Exact dimer ground states of a spin-(½, ½, 1, 1) chain with two dimers per cell

Each cell n ∈ ℤ has spins aₙ, bₙ, cₙ and dₙ of lengths ½, ½, 1 and 1 (ħ = 1), in that order. With Tₙ = aₙ + bₙ and Uₙ = cₙ + dₙ,

H = D + λV, D = Σₙ [0.5 Tₙ² + Uₙ²], V = Σₙ [dₙ·Tₙ₊₁ + dₙ·Tₙ + 2 bₙ·Uₙ + bₙ₊₁·Uₙ].

Singlets on these dimers have energy 0. Bracket the range −λ₋ ≤ λ ≤ λ₊ in which no state is lower.

Bounds are rounded outwards (lower ones down, upper ones up), but values after ≈ are rounded to the nearest. Percentages come from the printed bounds.

If C is a spin, or a sum of spins, outside a dimer of total spin T, and has length at most ℓ, then −r T²/2 ≤ C·T ≤ ℓ T²/2, with r = 1 for ℓ = ½ and ℓ + 1 otherwise, the triplet being the worst case. H ≥ 0 as long as each dimer's term in D pays for its terms in λV.

For λ > 0, the terms of V, grouped by dimer, obey (dₙ₋₁ + dₙ)·Tₙ ≥ −3 Tₙ²/2 and (bₙ + bₙ₊₁)·Uₙ + bₙ·Uₙ ≥ −(2 + 1) Uₙ²/2, so λ₊ ≥ 1/3. H is also the sum of the translates of

0.25 T₁² + 0.25 T₂² + U₁² + λ[d₁·T₂ + d₁·T₁ + 2 b₁·U₁ + b₂·U₁],

which on a₁…b₂ first turns negative at |λ| = 0.6787 for total spin 0, 0.5729 for 1, 0.6516 for 2 and 3.2208 for 3 (and no sooner for any other), so λ₊ ≥ 0.572.

Any state with ⟨λV⟩ < 0 wins once |λ| > ⟨D⟩/|⟨V⟩|. Trial states that gained little or nothing are left out. As a product state that repeats every cell, couple b₁ + c₁ (spin 3/2) with d₁ to total spin ½, pointing up, so that ⟨b₁·d₁⟩ = −5/6, ⟨c₁·d₁⟩ = −5/3, ⟨bᶻ₁⟩ = 5/18, ⟨cᶻ₁⟩ = 5/9 and ⟨dᶻ₁⟩ = −1/3; point a₁ up. Per cell this has ⟨D⟩ = 14/9 and ⟨V⟩ = −151/81, so λ₊ ≤ 126/151 ≈ 0.8344. The best state of a finite run, with singlets elsewhere, gives λ₊ ≤ 0.7078 on c₁…d₂ (total spin 1), 0.6612 on a₁…d₂ (1) and 0.6468 on a₁…b₃ (1). Matrix-product states of bond dimension χ give λ₊ ≤ 1.3614/2.1595 ≤ 0.6305 (χ = 8), 0.9420/1.5168 ≤ 0.6211 (χ = 16) and 0.9009/1.4524 ≤ 0.6203 (χ = 32). The shares printed above for a₁…b₂ are rounded, so its optimized bound below is higher. Sharing each term among its copies in a cluster, equally or optimally, gives these lower bounds on λ₊:

best cluster tried of each length | equal shares | optimized | short of 0.6203 by | time
a₁…b₂ | 0.572 | 0.573 | 7.6% | 0.03 s
a₁…c₂ | 0.572 | 0.573 | 7.6% | 0.04 s
a₁…d₂ | 0.456 | 0.587 | 5.4% | 0.2 s
a₁…a₃ | 0.456 | 0.587 | 5.4% | 0.5 s
a₁…b₃ | 0.547 | 0.600 | 3.3% | 3 s

So 0.6 ≤ λ₊ ≤ 0.6203. The lower bound comes from the row a₁…b₃, and the upper from the state with χ = 32, by separate certificates that are not printed.

For λ < 0, the terms of −V, grouped by dimer, obey −(dₙ₋₁ + dₙ)·Tₙ ≥ −2 Tₙ²/2 and −(bₙ + bₙ₊₁)·Uₙ − bₙ·Uₙ ≥ −(1 + 1/2) Uₙ²/2, so λ₋ ≥ 1/2. H is also the sum of the translates of

0.25 T₁² + 0.25 T₂² + U₁² + λ[d₁·T₂ + d₁·T₁ + 2 b₁·U₁ + b₂·U₁],

which on a₁…b₂ first turns negative at |λ| = 0.9289 for total spin 1, 0.8570 for 2, 1.0456 for 3 and 1.4000 for 4 (and no sooner for any other), so λ₋ ≥ 0.857.

As a product state that repeats every cell, couple d₁ + a₂ (spin 3/2) with c₁ to total spin ½, pointing up, so that ⟨c₁·d₁⟩ = −5/3, ⟨c₁·a₂⟩ = −5/6, ⟨dᶻ₁⟩ = 5/9, ⟨aᶻ₂⟩ = 5/18 and ⟨cᶻ₁⟩ = −1/3; point b₁ up. Per cell this has ⟨D⟩ = 14/9 and ⟨V⟩ = 125/81, so λ₋ ≤ 126/125 ≈ 1.0080. Matrix-product states give λ₋ ≤ 2.1166/2.2630 ≤ 0.9354 (χ = 4), 1.5982/1.8114 ≤ 0.8824 (χ = 8) and 1.5662/1.7786 ≤ 0.8806 (χ = 16). The shares printed above for a₁…b₂ are rounded, so its optimized bound below is higher. Clusters give these lower bounds on λ₋:

best cluster tried of each length | equal shares | optimized | short of 0.8806 by | time
a₁…b₂ | 0.857 | 0.858 | 2.6% | 0.04 s
a₁…c₂ | 0.857 | 0.858 | 2.6% | 0.05 s
a₁…d₂ | 0.698 | 0.867 | 1.5% | 0.2 s
d₁…d₃ | 0.723 | 0.867 | 1.5% | 1 s
a₁…b₃ | 0.818 | 0.8743 | 0.72% | 3 s

So 0.8743 ≤ λ₋ ≤ 0.8806. The lower bound comes from the row a₁…b₃, and the upper from the state with χ = 16, by separate certificates that are not printed.